A decomino in the magnetic field B = 2

· ■ · ·
■ ■ ■ ■
■ ■ ■ ■
· ■ · ·

These unit squares have the origin at the picture's lower left corner. Bound the lowest eigenvalue λ₁ of the continuum (−i∇ − A)², with curl A = B and hard walls.

Bounds, including that on |A|, are rounded outwards (lower ones down, upper ones up). Percentages come from the printed bounds.

The flux is 2×10/2π = 3.18 quanta. Take A = B(−0.5y + 1, 0.5x − 1).

hull corner | A/B | squared
(4, 1) | (0.5, 1) | 1.25
(4, 3) | (−0.5, 1) | 1.25
(2, 4) | (−1, 0) | 1
(1, 4) | (−1, −0.5) | 1.25
(0, 3) | (−0.5, −1) | 1.25
(0, 1) | (0.5, −1) | 1.25
(1, 0) | (1, −0.5) | 1.25
(2, 0) | (1, 0) | 1

So |A| ≤ 1.12B, and by the triangle inequality no √λₙ moves faster than 1.12 per unit of B. If the bound so carried for level n exceeds Ritz value n − 1, Lehmann–Goerisch restores tight lower bounds below n. Each step thus spends at least one level. At B = 0, where Lehmann–Goerisch starts the chain from Liu's bound on a higher level, 2.7174 ≤ λ₁ ≤ 2.7178. Each row carries one bound to the next field, checks it against the Ritz value below it, and encloses λ₁ there.

at the old B | new B | carried bound | Ritz | λ₁
λ₂₂ ≥ 37.57 | 0.1 | (√37.57 − 0.112)² ≥ 36.20 | λ₂₁ ≤ 35.49 | 2.718 to 2.719
λ₂₁ ≥ 35.19 | 0.22 | (√35.19 − 0.1344)² ≥ 33.61 | λ₂₀ ≤ 32.88 | 2.722 to 2.724
λ₂₀ ≥ 32.54 | 0.24 | (√32.54 − 0.0224)² ≥ 32.28 | λ₁₉ ≤ 31.64 | 2.724 to 2.725
λ₁₉ ≥ 31.41 | 0.32 | (√31.41 − 0.0896)² ≥ 30.41 | λ₁₈ ≤ 30.22 | 2.729 to 2.730
λ₁₈ ≥ 29.95 | 0.38 | (√29.95 − 0.0672)² ≥ 29.21 | λ₁₇ ≤ 29.03 | 2.734 to 2.735
λ₁₇ ≥ 28.73 | 0.5 | (√28.73 − 0.1344)² ≥ 27.30 | λ₁₆ ≤ 26.88 | 2.746 to 2.747
λ₁₆ ≥ 26.68 | 0.56 | (√26.68 − 0.0672)² ≥ 25.99 | λ₁₅ ≤ 25.62 | 2.753 to 2.755
λ₁₅ ≥ 25.48 | 0.66 | (√25.48 − 0.112)² ≥ 24.36 | λ₁₄ ≤ 24.14 | 2.767 to 2.769
λ₁₄ ≥ 23.91 | 0.72 | (√23.91 − 0.0672)² ≥ 23.25 | λ₁₃ ≤ 22.98 | 2.777 to 2.778
λ₁₃ ≥ 22.82 | 0.82 | (√22.82 − 0.112)² ≥ 21.76 | λ₁₂ ≤ 21.46 | 2.794 to 2.796
λ₁₂ ≥ 21.36 | 0.9 | (√21.36 − 0.0896)² ≥ 20.53 | λ₁₁ ≤ 20.32 | 2.810 to 2.812
λ₁₁ ≥ 20.29 | 1.18 | (√20.29 − 0.3136)² ≥ 17.56 | λ₁₀ ≤ 17.37 | 2.877 to 2.878
λ₁₀ ≥ 17.34 | 1.3 | (√17.34 − 0.1344)² ≥ 16.23 | λ₉ ≤ 16.12 | 2.911 to 2.912
λ₉ ≥ 16.04 | 1.44 | (√16.04 − 0.1568)² ≥ 14.80 | λ₈ ≤ 14.64 | 2.954 to 2.956
λ₈ ≥ 14.56 | 1.48 | (√14.56 − 0.0448)² ≥ 14.22 | λ₇ ≤ 14.03 | 2.967 to 2.969
λ₇ ≥ 13.95 | 1.64 | (√13.95 − 0.1792)² ≥ 12.64 | λ₆ ≤ 12.55 | 3.023 to 3.025
λ₆ ≥ 12.47 | 1.94 | (√12.47 − 0.336)² ≥ 10.20 | λ₅ ≤ 10.08 | 3.143 to 3.144
λ₄ ≥ 9.642 | 2 | (√9.642 − 0.0672)² ≥ 9.229 | λ₃ ≤ 6.972 | 3.16937 to 3.16986

After 18 steps with 1621 quintic functions (7.6 s), 3.16937 ≤ λ₁ ≤ 3.16986, a width of 0.11% of the magnetic shift, which is about 3.16986 − 2.7174 = 0.45246. Also 4.731 ≤ λ₂ ≤ 4.733 and 6.968 ≤ λ₃ ≤ 6.972. The Landau bound λ₁ ≥ B reaches 63% of λ₁, and the diamagnetic bound, which is the field-free 2.7174, reaches 86%. Uncertified, the field-free state has the position covariance C ≈ [0.462, 0; 0, 0.174], so its shift B² det C/tr C ≈ 0.506 in the best linear gauge is 1.12 times the true one.